Resonant atoms and molecules on the sawtooth chain at filling 1

Each site of the infinite sawtooth chain (a base chain of A sites, with a tip B joined to both ends of each base bond) holds any number of atoms a and molecules b, with n = n_a + 2n_b. An A site (1/2 of all) has 2 tip bonds and 2 base bonds, and a B site has 2 tip bonds.
H = −Σ_tip K_ij − Σ_base K_ij + Σ u_i, with K_ij = a_i†a_j + ½b_i†b_j + h.c. and u = n(n − 1) + 2n_b − ¼(b†a² + h.c.).
Bound e, the lowest energy per site at mean density ⟨n⟩ = 1.

Bounds and percentage ranges are rounded outwards (lower ends down, upper ends up), and the tail's coefficients down. Gaps and other percentages come from the printed numbers.

Anderson's bound writes H as a sum of overlapping cluster Hamiltonians h, each at least its lowest level. A chemical potential handles the density: replacing u by v = u + 1.9n shifts e by 1.9. Each h conserves N = Σ n, so small N can be diagonalized (levels at or near the minimum are rounded down, to certified floors). For the tail of large N, h is bounded by a sum of one-site floors, since ±K_ij ≤ n_i + n_j, and b†a² + h.c. ≤ 4n_b + ¼n_a(n_a − 1) gives u ≥ −(15/16)n + (15/16)n².
A tip bond, from A to B, has h = −K₁₂ + ¼v₁ + ½v₂. On |0, b⟩, |0, a²⟩, |b, 0⟩, |a, a⟩, |a², 0⟩ it is [3.9, −(1/8)√2, −1/2, 0, 0; −(1/8)√2, 2.9, 0, −√2, 0; −1/2, 0, 1.95, 0, −(1/16)√2; 0, −√2, 0, 1.425, −√2; 0, 0, −(1/16)√2, −√2, 1.45]. For N = 0…3 the lowest levels are 0, −0.315, −0.3257, −0.02. For whole n the floor is 0.23437n² − 0.75938n ≥ 0.6n − 1.96881 on A and 0.46875n² − 0.51875n ≥ 0.6n − 0.65 on B, so h ≥ 0.6N − 2.61881, which is at least −0.2189 from N = 4 on.
A base bond has h = −K₁₂ + ¼(v₁ + v₂). On |b, 0⟩, |a, a⟩, |a², 0⟩ (symmetrized) it is [1.45, 0, −(1/16)√2; 0, 0.95, −2; −(1/16)√2, −2, 1.45]. For N = 0…4 the lowest levels are 0, −0.525, −0.817, −0.8711, −0.684. For whole n the floor is 0.23437n² − 0.75938n ≥ 0.3n − 1.18128 on each end, so h ≥ 0.3N − 2.36256, which is at least −0.8626 from N = 5 on.
So e ≥ −1.9 − 0.3257 + 1/2 × (−0.8711) ≥ −2.662.

For the star of bonds around an A site, let h be 0.8u + 0.97n at the centre, plus the mean of u + 1.45n − 2K over its 2 tip neighbours, plus the mean of 0.2u + 0.48n − K over its 2 base neighbours. For N = 0…9 the lowest levels are 0, −0.81, −1.339, −1.686, −1.899, −2.001, −2.0043, −1.914, −1.735, −1.468, and none is below −1.117 from there to N = 13. For whole n the floor is 0.75n² − 2.78n ≥ 0.6n − 3.76 on the centre, 0.46875n² − 0.74375n ≥ 0.6n − 0.875 on each of 2 tips and 0.09375n² − 0.35375n ≥ 0.6n − 2.425 on each of 2 tips, so h ≥ 0.6N − 10.36, which is at least −1.96 from N = 14 on. The stars add up to H with u replaced by u + 1.45n, so e ≥ −1.45 + 1/2 × (−2.0043) ≥ −2.453.

Trial states bound e from above. The best Gutzwiller product of one-site states that was found has probabilities P(0), P(1), … ≈ 0.207, 0.434, 0.273, 0.074, 0.011, 0.001, <0.001, … with |⟨a⟩| = 1.10 and |⟨b⟩| = 0.03 on A, and 0.407, 0.451, 0.127, 0.014, 0.001, <0.001, … with |⟨a⟩| = 0.85 and |⟨b⟩| = 0.02 on B. From its unrounded amplitudes, on-site energy 0.732 and hopping −3.055 give e ≤ −2.323. Products of clusters of 2 sites, holding 1/2 of the tip bonds, give −2.332. Matrix-product states of bond dimension 2, 4, 8 and 12 give −2.379, −2.388, −2.389 and −2.389.

In the table, a cluster's bonds first have equal weights within a class, each with its share of its ends. Then each u, n and bond gets its own weight. The chemical potential is optimized for every entry. Sectors up to the listed N (lower for a row's smaller clusters) are certified one by one, on symmetric states, which hold the lowest level by Perron–Frobenius. A star's rim is the bonds among its tips. An asterisk means that the tail's floor is reached, so a higher N could do better. Gaps from the reweighted bounds to −2.389 are relative to T = 3.06, the size of the hopping energy in the matrix-product state.
clusters | sites | N ≤ | states in the largest sector | e ≥ (equal) | e ≥ (reweighted) | gap | seconds
bonds | 2, 2 | 18 | 385 | −2.660 | −2.618* | 7.5% | 0.7
pairs of adjacent bonds of one class | 3, 3, 3 | 10 | 332 | −2.551 | −2.513 | 4.1% | 1
triangles | 3 | 8 | 158 | −2.521 | −2.521 | 4.3% | 0.1
stars | 5, 3 | 13 | 13508 | −2.484 | −2.452 | 2.1% | 2
stars with their rims | 5, 3 | 13 | 22974 | −2.478 | −2.450 | 2.0% | 3

Once averaged over the lattice's symmetries, a state has the same ⟨n⟩, ⟨u⟩ and ⟨K⟩ throughout each class, and reweighting exploits that. The optimum of the equally weighted stars with their rims has these uncertified averages (leaving out a cluster whose bonds' best weights are nearly 0, where any missing share lies):
part | averages | its best share of the class's u or K
α: 1 A site of degree 4 | ⟨n⟩ = 1.30, ⟨u⟩ = 1.11 | 0.71
β: 2 B sites of degree 2 | ⟨n⟩ = 0.78, ⟨u⟩ = 0.31 | 1.00
γ: 2 A sites of degree 2 | ⟨n⟩ = 1.29, ⟨u⟩ = 1.04 | 0.29
2 tip bonds α–β | ⟨K⟩ = 1.94 | 0.80
2 base bonds α–γ | ⟨K⟩ = 2.51 | 1.00
2 tip bonds β–γ | ⟨K⟩ = 1.96 | 0.19
After reweighting, ⟨u⟩ = 1.00 on A sites, ⟨u⟩ = 0.29 on B sites, ⟨K⟩ = 1.88 on tip bonds and ⟨K⟩ = 2.43 on base bonds. Leaving the weights of n, of u or of the bonds unoptimized gives −2.463, −2.476 or −2.475. With all weights free, also making equivalent sites agree on every P(n) up to n = 4 gives −2.449. Thus −2.449 ≤ e ≤ −2.389, and the Gutzwiller bound is too high by 2.1% to 4.2% of T.

With the hopping scaled by s, using reweighted pairs of adjacent bonds of one class:
s | e ≥ | Gutzwiller e ≤
1/4 | −0.330 | −0.210
1/2 | −1.000 | −0.847
3/4 | −1.743 | −1.569
5/4 | −3.296 | −3.093
3/2 | −4.086 | −3.874
2 | −5.678 | −5.451
As e is concave in s, the true hopping energy at s = 1 is at least (−5.678 + 2.389)/1 = −3.289 and at most (−2.389 + 1)/0.5 = −2.778.